Half molecule, half atom: a lower bound for masses 1, 1 and 5 and charges −1, −1 and 2

In the 3D continuum (ħ = 1), three particles with masses 1, 1 and 5 and charges −1, −1 and 2 have
H = p₁²/2 + p₂²/2 + p₃²/10 + 1/r₁₂ − 2/r₁₃ − 2/r₂₃.
E is the bottom of the spectrum at zero total momentum, with no exchange symmetry imposed.

Final and intermediate bounds are rounded outwards (lower ones down, upper ones up), with their coefficients and those of P rounded in the safe direction. Gaps come from the printed bounds.

1. The split. H is the sum of a molecule with 1 and 2 fixed and an atom with 3 fixed, so E is at least the sum of their lowest energies:
H′ = p₃²/10 + 0.36(1/r₁₂ − 1/r₁₃ − 1/r₂₃),
H″ = p₁²/2 + p₂²/2 + 0.64/r₁₂ − 1.64/r₁₃ − 1.64/r₂₃.
By scaling, H′ is at least 5·0.36² times the least value of ε + 1/R, where ε is the lowest level of h = −∇²/2 − 1/r₁ − 1/r₂ with centres R apart.

2. The molecule at a few distances. Put ξ = (r₁ + r₂)/R, η = (r₂ − r₁)/R, x = η² and ψ = (ξ + c)^σ·e^(−pξ)P(x), with σ = 2R/(2p) − 1. Then hψ/ψ + 2p²/R² = (GP/P − f)/(2r₁r₂), where y = 1/(ξ + c),
f = σ[2pc + σ + 1 − 2(p(c² − 1) + cσ)y + (σ − 1)(c² − 1)y²] and GP = (1 − x)(p²P − 2P′ − 4xP″) + 4xP′.
By Barta's inequality, P > 0 and GP ≥ P·max f prove that h is at least −2p²/R². P comes from the power series, and a polynomial is nonnegative on [0, 1] if its coefficients' running sums are.
R = 1.2, p = 0.997: σ = 2.4/1.994 − 1 ≈ 0.20361, and c = 0.92 gives f ≤ 0.6186 − 0.0139y + 0.0250y² ≤ 0.6186 for 0 < y ≤ 1/1.92. P = 1 + 0.187x has GP − 0.6186P = 0.001409 + 0.198192483x − 0.185879683x² ≥ 0. So R²ε ≥ −1.988018.
R = 2.4, p = 1.72: σ = 4.8/3.44 − 1 ≈ 0.39535, and c = 0.9 gives f ≤ 1.776 − 0.022y + 0.046y² ≤ 1.778 for 0 < y ≤ 1/1.9. P = 1 + 0.59x + 0.1x² has GP − 1.778P = 0.0004 + 0.078036x + 0.372584x² − 0.29584x³ ≥ 0. So R²ε ≥ −5.9168.
R = 4.6, p = 2.83: σ = 9.2/5.66 − 1 ≈ 0.62544, and c = 0.9 gives f ≤ 4.203 − 0.031y + 0.045y² ≤ 4.203 for 0 < y ≤ 1/1.9. P = 1 + 1.9x + 0.88x² + 0.19x³ has GP − 4.203P = 0.0059 + 0.06231x + 0.032282x² + 1.655289x³ − 1.521691x⁴ ≥ 0. So R²ε ≥ −16.0178.
R = 8.3, p = 4.67: σ = 16.6/9.34 − 1 ≈ 0.77730, and c = 0.9 gives f ≤ 7.916 + 0.292y + 0.033y² ≤ 8.079 for 0 < y ≤ 1/1.9. P = 1 + 6.86x + 9.46x² + 5.65x³ + 1.93x⁴ has GP − 8.079P = 0.0099 + 0.018214x − 0.0242x² + 0.481741x³ + 42.238422x⁴ − 42.091177x⁵ ≥ 0. So R²ε ≥ −43.6178.

3. Between them. R²ε is concave, since in units of R the operator R²h is linear in R. So it lies above its chords, and for U = ε + 1/R:
R ≤ 0.73: the united atom gives R²ε ≥ −2R², and U ≥ −0.631.
0.73 to 1.2: R²ε ≥ 0.367 − 1.963R, so U ≥ 0.367/R² − 0.963/R ≥ −0.632, with the minimum at R ≈ 0.762.
1.2 to 2.4: R²ε ≥ 1.940 − 3.274R, so U ≥ 1.940/R² − 2.274/R ≥ −0.667, with the minimum at R ≈ 1.71.
2.4 to 4.6: R²ε ≥ 5.104 − 4.592R, so U ≥ 5.104/R² − 3.592/R ≥ −0.632, with the minimum at R ≈ 2.84.
4.6 to 8.3: R²ε ≥ 18.298 − 7.460R, so U ≥ 18.298/R² − 6.46/R ≥ −0.571, with the minimum at R ≈ 5.67.
R ≥ 8.3: ε rises with R (Lieb and Simon), so U ≥ −43.6178/8.3² ≥ −0.634.
So H′ ≥ −5·0.36²·0.667 ≥ −0.433.

4. The atom. Without 0.64/r₁₂ the ground state is exp(−1.64r₁₃ − 1.64r₂₃), at −1.3448 − 1.3448 = −2.6896, and the next level is 1.0086 higher. The bare ground state has ⟨r₁₂⟩ = 35/(16·1.64) = 875/656, so by Cauchy–Schwarz 0.64/r₁₂ is at least 0.64/(875/656) times its projector. That lifts this one state and leaves the next level where it is.
H″ ≥ −2.6896 + min(0.64/(875/656), 1.0086) ≥ −2.210. Together, E ≥ −0.433 − 2.210 = −2.643.

5. Bazley's bound on the whole of H. With p₃² dropped, the bare state exp(−2r₁₃ − 2r₂₃) has ⟨r₁₂⟩ = 35/32, and the same projection gives E ≥ −4 + min(1/(35/32), 3/2) = −108/35 ≥ −3.086.

6. A trial state. Any state's mean energy bounds E from above. Put r₁₂ = x + y, r₁₃ = x + z, r₂₃ = y + z, with volume r₁₂r₁₃r₂₃ dx dy dz. For the weight exp(−αx − βy − γz), let Π = αβγ. In units of 1/Π³, the overlap (the integral of 1) is 2(α + β + γ)(αβ + αγ + βγ) − 4Π, and the integral of 1/r₁₂ is 2α²β² + (α + β + γ)Π. By parts, ψ = e^(−F) has ⟨p²⟩ = ⟨∇²F⟩/2. Between two exponentials with exponents a, b and a′, b′ at a particle, its p² gives (a + b)(a′ + b′) − (ab′ + a′b)(1 − cos θ), with θ the angle there, and the integral of 1 − cos θ₁ is 4α²(β + γ). Take ψ = φ + χ, with φ = exp(−2r₁₃ − r₂₃) and χ = exp(−r₁₃ − 2r₂₃).
φ² has (α, β, γ) = (4, 2, 6), Π = 48 and overlap 2·12·44 − 4·48 = 864. 1/r₁₂ gives 2·8² + 576 = 704, 1/r₁₃ gives 2·24² + 576 = 1728 and 1/r₂₃ gives 2·12² + 576 = 864.
Then p₁² gives 2·1728 = 3456, p₂² gives 864 and p₃² gives 2·1728 + 864 = 4320. The kinetic energy is (1/2)·3456 + (1/2)·864 + 0.1·4320 = 2592 and the net attraction is −704 + 2·1728 + 2·864 = 4480.
φχ has (α, β, γ) = (3, 3, 6), Π = 54 and overlap 2·12·45 − 4·54 = 864. 1/r₁₂ gives 2·9² + 648 = 810, 1/r₁₃ gives 2·18² + 648 = 1296 and 1/r₂₃ gives 2·18² + 648 = 1296. The three 1 − cos θ give 324, 324 and 864.
Then p₁² gives 2·864 = 1728, p₂² gives 2·864 = 1728 and p₃² gives 9·864 − 5·864 = 3456. The kinetic energy is (1/2)·1728 + (1/2)·1728 + 0.1·3456 = 2073.6 and the net attraction is −810 + 2·1296 + 2·1296 = 4374.
χ² mirrors φ², so φχ counts with the relative weight (8/9)³ = 512/729. The sums are about 1470.81 for the norm, 4048.36 for the kinetic energy and 7552 for the attraction.
Multiplying the exponents by λ gives ⟨H⟩ ≤ 2.7525λ² − 5.1345λ. At λ ≈ 0.9327, E ≤ −5.1345²/(4·2.7525) ≤ −2.394.

Result: −2.643 ≤ E ≤ −2.394. Relative to the trial state's total binding, 2.394, the gaps are 10.4% (molecule plus atom) and 28.9% (Bazley). A large basis gives −2.408 (uncertified), 0.235 above the lower bound and 0.014 below the upper.

Second case. Three particles with masses 1, 1 and 5 and charges −1, −1 and 4 have
H = p₁²/2 + p₂²/2 + p₃²/10 + 1/r₁₂ − 4/r₁₃ − 4/r₂₃.

1. The split.
H′ = p₃²/10 + 0.8(1.05/r₁₂ − 1/r₁₃ − 1/r₂₃),
H″ = p₁²/2 + p₂²/2 + 0.16/r₁₂ − 3.2/r₁₃ − 3.2/r₂₃.
By scaling, H′ is at least 5·0.8² times the least value of ε + 1.05/R, where ε is the lowest level of h = −∇²/2 − 1/r₁ − 1/r₂ with centres R apart.

2. The molecule at a few distances.
R = 1, p = 0.856: σ = 2/1.712 − 1 ≈ 0.16822, and c = 0.92 gives f ≤ 0.4615 − 0.0078y + 0.0215y² ≤ 0.4633 for 0 < y ≤ 1/1.92. P = 1 + 0.134x has GP − 0.4633P = 0.001436 + 0.107368424x − 0.098186624x² ≥ 0. So R²ε ≥ −1.465472.
R = 1.9, p = 1.43: σ = 3.8/2.86 − 1 ≈ 0.32867, and c = 0.9 gives f ≤ 1.283 − 0.015y + 0.042y² ≤ 1.287 for 0 < y ≤ 1/1.9. P = 1 + 0.378x + 0.042x² has GP − 1.287P = 0.0019 + 0.0055862x + 0.0988596x² − 0.0858858x³ ≥ 0. So R²ε ≥ −4.0898.
R = 2.8, p = 1.93: σ = 5.6/3.86 − 1 ≈ 0.45078, and c = 0.9 gives f ≤ 2.220 − 0.035y + 0.048y² ≤ 2.22 for 0 < y ≤ 1/1.9. P = 1 + 0.752x + 0.159x² has GP − 2.22P = 0.0009 + 0.0107848x + 0.6181543x² − 0.5922591x³ ≥ 0. So R²ε ≥ −7.4498.
R = 4.7, p = 2.88: σ = 9.4/5.76 − 1 ≈ 0.63194, and c = 0.9 gives f ≤ 4.308 − 0.027y + 0.045y² ≤ 4.308 for 0 < y ≤ 1/1.9. P = 1 + 1.99x + 0.96x² + 0.21x³ has GP − 4.308P = 0.0064 + 0.058536x + 0.221088x² + 1.69452x³ − 1.741824x⁴ ≥ 0. So R²ε ≥ −16.5888.
R = 8.3, p = 4.67: σ = 16.6/9.34 − 1 ≈ 0.77730, and c = 0.9 gives f ≤ 7.916 + 0.292y + 0.033y² ≤ 8.079 for 0 < y ≤ 1/1.9. P = 1 + 6.86x + 9.46x² + 5.65x³ + 1.93x⁴ has GP − 8.079P = 0.0099 + 0.018214x − 0.0242x² + 0.481741x³ + 42.238422x⁴ − 42.091177x⁵ ≥ 0. So R²ε ≥ −43.6178.

3. Between them. R²ε is concave, since in units of R the operator R²h is linear in R. So it lies above its chords, and for U = ε + 1.05/R:
R ≤ 0.75: the united atom gives R²ε ≥ −2R², and U ≥ −0.6.
0.75 to 1: R²ε ≥ −0.104 − 1.362R, so U ≥ −0.104/R² − 0.312/R ≥ −0.601, with the minimum at R = 0.75.
1 to 1.9: R²ε ≥ 1.450 − 2.916R, so U ≥ 1.450/R² − 1.866/R ≥ −0.601, with the minimum at R ≈ 1.55.
1.9 to 2.8: R²ε ≥ 3.004 − 3.734R, so U ≥ 3.004/R² − 2.684/R ≥ −0.600, with the minimum at R ≈ 2.24.
2.8 to 4.7: R²ε ≥ 6.018 − 4.81R, so U ≥ 6.018/R² − 3.76/R ≥ −0.588, with the minimum at R ≈ 3.20.
4.7 to 8.3: R²ε ≥ 18.703 − 7.509R, so U ≥ 18.703/R² − 6.459/R ≥ −0.558, with the minimum at R ≈ 5.79.
R ≥ 8.3: ε rises with R (Lieb and Simon), so U ≥ −43.6178/8.3² ≥ −0.634.
So H′ ≥ −5·0.8²·0.634 ≥ −2.03.

4. The atom. Without 0.16/r₁₂ the ground state is exp(−3.2r₁₃ − 3.2r₂₃), at −5.12 − 5.12 = −10.24, and the next level is 3.84 higher. The bare ground state has ⟨r₁₂⟩ = 35/(16·3.2) = 175/256, so by Cauchy–Schwarz 0.16/r₁₂ is at least 0.16/(175/256) times its projector.
H″ ≥ −10.24 + min(0.16/(175/256), 3.84) ≥ −10.01. Together, E ≥ −2.03 − 10.01 = −12.04.

5. Bazley's bound on the whole of H. With p₃² dropped, the bare state exp(−4r₁₃ − 4r₂₃) has ⟨r₁₂⟩ = 35/64, and the same projection gives E ≥ −16 + min(1/(35/64), 6) = −496/35 ≥ −14.18.

6. A trial state. Take ψ = φ + χ, with φ = exp(−2r₁₃ − 3r₂₃) and χ = exp(−3r₁₃ − 2r₂₃).
φ² has (α, β, γ) = (4, 6, 10), Π = 240 and overlap 2·20·124 − 4·240 = 4000. 1/r₁₂ gives 2·24² + 4800 = 5952, 1/r₁₃ gives 2·40² + 4800 = 8000 and 1/r₂₃ gives 2·60² + 4800 = 12000.
Then p₁² gives 2·8000 = 16000, p₂² gives 3·12000 = 36000 and p₃² gives 2·8000 + 3·12000 = 52000. The kinetic energy is (1/2)·16000 + (1/2)·36000 + 0.1·52000 = 31200 and the net attraction is −5952 + 4·8000 + 4·12000 = 74048.
φχ has (α, β, γ) = (5, 5, 10), Π = 250 and overlap 2·20·125 − 4·250 = 4000. 1/r₁₂ gives 2·25² + 5000 = 6250, 1/r₁₃ gives 2·50² + 5000 = 10000 and 1/r₂₃ gives 2·50² + 5000 = 10000. The three 1 − cos θ give 1500, 1500 and 4000.
Then p₁² gives 6·4000 = 24000, p₂² gives 6·4000 = 24000 and p₃² gives 25·4000 − 13·4000 = 48000. The kinetic energy is (1/2)·24000 + (1/2)·24000 + 0.1·48000 = 28800 and the net attraction is −6250 + 4·10000 + 4·10000 = 73750.
χ² mirrors φ², so φχ counts with the relative weight (24/25)³ = 0.884736. The sums are about 7538.94 for the norm, 56680.4 for the kinetic energy and 139297 for the attraction.
Multiplying the exponents by λ gives ⟨H⟩ ≤ 7.5184λ² − 18.477λ. At λ ≈ 1.229, E ≤ −18.477²/(4·7.5184) ≤ −11.35.

Result: −12.04 ≤ E ≤ −11.35. Relative to the trial state's total binding, 11.35, the gaps are 6.1% (molecule plus atom) and 24.9% (Bazley). A large basis gives −11.38 (uncertified).